A lower bound from overlapping impurity models for a 14-site piece of the square lattice in the Hubbard model

The sites, with one orbital each, lie on a square grid:

 1   2
 3   4   5   6
     7   8   9  10
        11  12  13
        14

The 18 nearest-neighbour bonds are 1–2, 3–4–5–6, 7–8–9–10, 11–12–13, 1–3, 2–4, 4–7, 5–8, 6–9, 8–11, 9–12, 10–13 and 11–14. The Hamiltonian is H = −t Σ hᵢⱼ + U Σ nᵢ↑nᵢ↓, where hᵢⱼ = Σσ (c†ᵢσ cⱼσ + h.c.) hops along a bond. Here t = 1 and U = 4, so energies are in units of t.

We bound E₀, the lowest energy of this finite lattice model with 13 electrons, by writing H as small impurity models plus free electrons.

Bounds are rounded outwards (lower ones down, upper ones up). Gaps and their percentages come from the printed numbers.

The one-electron levels are ±2.917, ±2.253, ±1.484, ±1.290, ±0.683, ±0.285 and 0 (twice), so 13 free electrons leave an open shell, with one in the two orbitals at 0. The best determinant found gives −8.520 and a matrix-product state of bond dimension 320 gives E₀ ≤ −9.897. The difference, 1.377, serves as the correlation energy.

Let P be the spin-summed density matrix of free electrons at a temperature τ. For τ = 1, the best of seven tried for single sites, the chemical potential is −0.21 and the occupations, each rounded from its full value, are 1.87, 1.77, 1.56, 1.49, 1.23, 1.04, 0.89 (×2), 0.76, 0.58, 0.36, 0.31, 0.16 and 0.08. In P, site i is tied to just one other orbital, its bath fᵢ ∝ Σ Pᵢⱼcⱼ over j ≠ i. Since 4n↑n↓ = 2(n − 1)² + 2(n − 1), we take from H, for each site, the two-orbital piece 2(nᵢ − 1)² − vΣσ(c†ᵢσfᵢσ + h.c.) + a(nᵢ − 1) + b(Σσ f†ᵢσfᵢσ − 1), with fᵢ normalized. What remains has no interaction, and the lowest energies of all the parts add up to a lower bound, although the fᵢ overlap. A piece's lowest energy is taken over all electron numbers. Below, fᵢ is row i of 100P, rounded and without its smallest entries, for the first of the equivalent sites; v, a and b are tuned; and the slack is the piece's mean in the symmetry-averaged trial state less its bound.

sites | fᵢ ∝ | v | a | b | energy ≥ | slack
1 | 38c₂ + 38c₃ − 4c₅ − 4c₇ + 2c₄ | 0.6 | 0.73 | 0.36 | −0.5718 | 0.144
2, 3 | 38c₁ + 34c₄ − 4c₈ + 3c₃ − 2c₆ | 0.47 | 0.79 | 0.25 | −0.3897 | 0.199
4 | 35c₇ + 34c₂ + 34c₃ + 33c₅ − 5c₉ − 3c₁₁ + 2c₁ + 2c₈ | 0.75 | 0.79 | 0.4 | −0.8150 | 0.222
5 | 38c₆ + 33c₄ + 31c₈ − 5c₁₂ − 4c₁ − 3c₁₀ + 2c₇ + 2c₉ − 2c₁₄ | 0.57 | 0.79 | 0.26 | −0.5359 | 0.208
6 | 38c₅ + 36c₉ − 6c₇ − 6c₁₁ − 4c₁₃ − 2c₂ − 2c₃ + 2c₈ | 0.57 | 0.74 | 0.11 | −0.5442 | 0.159
7 | 36c₈ + 35c₄ − 6c₆ − 4c₁ − 3c₁₂ + 2c₅ − 2c₁₄ | 0.52 | 0.76 | 0.15 | −0.4670 | 0.174
8 | 36c₇ + 33c₁₁ + 31c₅ + 30c₉ − 6c₁₃ − 4c₂ − 4c₃ + 2c₄ + 2c₆ + 2c₁₂ | 0.62 | 0.73 | 0.25 | −0.6098 | 0.233
9 | 36c₆ + 35c₁₀ + 31c₁₂ + 30c₈ − 5c₄ − 4c₁₄ + 2c₅ + 2c₁₁ + 2c₁₃ | 0.67 | 0.72 | 0.22 | −0.6911 | 0.247
10 | 39c₁₃ + 35c₉ − 6c₁₁ − 3c₅ + 2c₁₂ | 0.51 | 0.79 | 0.25 | −0.4470 | 0.189
11 | 41c₁₄ + 35c₁₂ + 33c₈ − 6c₆ − 6c₁₀ − 3c₄ + 2c₉ | 0.75 | 0.52 | 0.05 | −0.8206 | 0.169
12 | 37c₁₃ + 35c₁₁ + 31c₉ − 5c₅ − 3c₇ + 2c₈ + 2c₁₀ | 0.58 | 0.78 | 0.27 | −0.5498 | 0.227
13 | 39c₁₀ + 37c₁₂ − 6c₈ − 4c₆ + 2c₉ − 2c₁₄ | 0.54 | 0.78 | 0.31 | −0.4865 | 0.143
14 | 41c₁₁ − 4c₉ − 2c₅ − 2c₇ − 2c₁₃ | 0.42 | 0.85 | 0.21 | −0.3293 | 0.097

The 14 pieces add up to at least −7.6474. H's one-body matrix less theirs has eigenvalues e = −2.349, −1.922, −1.354, −0.965, −0.860, −0.847, −0.846 (twice), −0.840, −0.833, −0.819, −0.796, −0.641 and 0.016, and the remainder is Σ e(n − 1) over those orbitals, plus (U/2)(13 − 14) = −2. With 13 electrons Σ e(n − 1) is at least −3.539, so E₀ ≥ −2 − 3.539 − 7.6474 = −13.1864. The 14 pieces' slacks add up to 2.610, which is 79% of the 3.2894 between this and the upper bound.

With P unrounded, τ sets how far the baths reach. A piece can also be a bond with its baths (orthogonalized to it and each other), any one-body terms and tuned shares of U. Each bound is found and verified in about 0.3 s for sites and 3.0 s for bonds, and gaps are shares of the correlation energy.

τ | neighbours' share of Σ Pᵢⱼ², i ≠ j | E₀ ≥ from 14 sites | gap | E₀ ≥ from 18 bonds | gap
0.1 | 82% | −14.425 | 329% | −12.464 | 186%
0.2 | 86% | −13.993 | 297% | −12.301 | 175%
0.3 | 89% | −13.652 | 273% | −12.097 | 160%
0.5 | 94% | −13.298 | 247% | −11.757 | 135%
0.7 | 96% | −13.173 | 238% | −11.552 | 120%
1 | 98% | −13.156 | 237% | −11.393 | 109%
2 | 99.7% | −13.406 | 255% | −11.506 | 117%

Without baths, the bounds and gaps are −17.826 (576%) for sites, −15.627 (416%) for bonds and −14.049 (302%) for triples. At best, −11.393 ≤ E₀ ≤ −9.897. At other U, the best of those temperatures give:

U | best determinant | E₀ ≤ | τ | E₀ ≥ from sites | gap | τ | E₀ ≥ from bonds | gap
0.5 | −16.350 | −16.407 | 0.1 | −16.789 | 670% | 0.1 | −16.580 | 304%
1 | −14.886 | −15.114 | 0.2 | −16.064 | 417% | 0.1 | −15.569 | 200%
2 | −12.164 | −12.859 | 0.3 | −14.911 | 295% | 0.7 | −13.910 | 151%
8 | −5.406 | −6.938 | 2 | −10.992 | 265% | 2 | −8.939 | 131%